An electron in an orthorhombic nanocrystal with 10 facets

In nm, the crystal is cut out by y ≤ 2, x + y ≤ 4 and x + z ≤ 5, with their images under all sign changes. Bound the lowest eigenvalue λ of the continuum −∇² with hard walls, and the confinement energy 38.1λ/m meV for an effective mass of m = 0.13 electron masses.

Bounds are rounded outwards (lower ones down, upper ones up). Gaps, percentages and energies in meV come from the printed bounds.

facet | copies | corners | area | distance from (0, 0, 0) | copies×area/distance
y = 2 | 2 | (−2, 2, −3), (−2, 2, 3), (0, 2, 5), (2, 2, 3), (2, 2, −3), (0, 2, −5) | 32 | 2 | 32
x + y = 4 | 4 | (4, 0, −1), (2, 2, −3), (2, 2, 3), (4, 0, 1) | 8√2 | 2√2 | 16
x + z = 5 | 4 | (2, −2, 3), (4, 0, 1), (2, 2, 3), (0, 2, 5), (0, −2, 5) | 12√2 | 5√2/2 | 96/5

The volume is 128/3 + 128/3 + 80 = 496/3, and a ball of that volume has a lower level (Faber–Krahn), so λ ≥ 0.8513. A trial state that is constant on scaled copies of the surface gives λ ≤ π²Σ(area/distance)/(3×volume) ≈ π²×67.200/(3×165.33), at most 1.338.

The section at height z or −z has the area S = 24 for 0 ≤ z ≤ 1, 22 + 4z − 2z² for 1 ≤ z ≤ 3 and 40 − 8z for 3 ≤ z ≤ 5. By Faber–Krahn in the plane it costs at least V = (2.4048255…)²π/S, so the lowest level of −f″ + Vf is a lower bound. With each slab's least V, integrate −f″ + Vf = 0.923f downwards from f(5) = 0:

down to z | largest S | V ≥ | −f′/f
4.75 | 2.000 | 9.08 | 4.66
4.5 | 4.000 | 4.54 | 2.64
4.25 | 6.000 | 3.02 | 1.92
4 | 8.000 | 2.27 | 1.53
3.75 | 10.00 | 1.81 | 1.27
3.5 | 12.00 | 1.51 | 1.08
3.25 | 14.00 | 1.29 | 0.923
3 | 16.00 | 1.13 | 0.792
2.75 | 17.88 | 1.01 | 0.680
2.5 | 19.50 | 0.931 | 0.583
2.25 | 20.88 | 0.870 | 0.497
2 | 22.00 | 0.825 | 0.420
1.75 | 22.88 | 0.794 | 0.351
1.5 | 23.50 | 0.773 | 0.288
1.25 | 23.88 | 0.760 | 0.230
1 | 24.00 | 0.757 | 0.178
0.75 | 24.00 | 0.757 | 0.131
0.5 | 24.00 | 0.757 | 0.086
0.25 | 24.00 | 0.757 | 0.044
0 | 24.00 | 0.757 | 0.0021

With no node and f still growing at the middle, λ ≥ 0.923. Among states even under x → −x, y → −y and z → −z, Liu's Crouzeix–Raviart bound (10122 faces) puts the first two levels above 1.02 and 2.11. Given the second, Lehmann–Goerisch turns each Ritz upper bound into a lower one, here with polynomials on 64 tetrahedra:

degree | functions | lower | upper | gap/upper | time
2 | 86 | 1.069 | 1.096 | 2.5% | 20 ms
3 | 286 | 1.08185 | 1.08286 | 0.093% | 40 ms
4 | 676 | 1.08230 | 1.08247 | 0.016% | 90 ms
6 | 2282 | 1.082385 | 1.082409 | 0.0022% | 0.4 s

With 1.082385 ≤ λ ≤ 1.082409, the energy is 317.222 to 317.230 meV, of which Faber–Krahn proves 79% and the slices 85%. The lowest level that is odd under x → −x lies in [1.94277, 1.94340], by the same method, so it is 252.15 to 252.35 meV higher. The lowest level that is odd under y → −y lies in [2.9850, 2.9876], by the same method, so it is 557.60 to 558.38 meV higher. The lowest level that is odd under z → −z lies in [1.62420, 1.62440], by the same method, so it is 158.78 to 158.86 meV higher.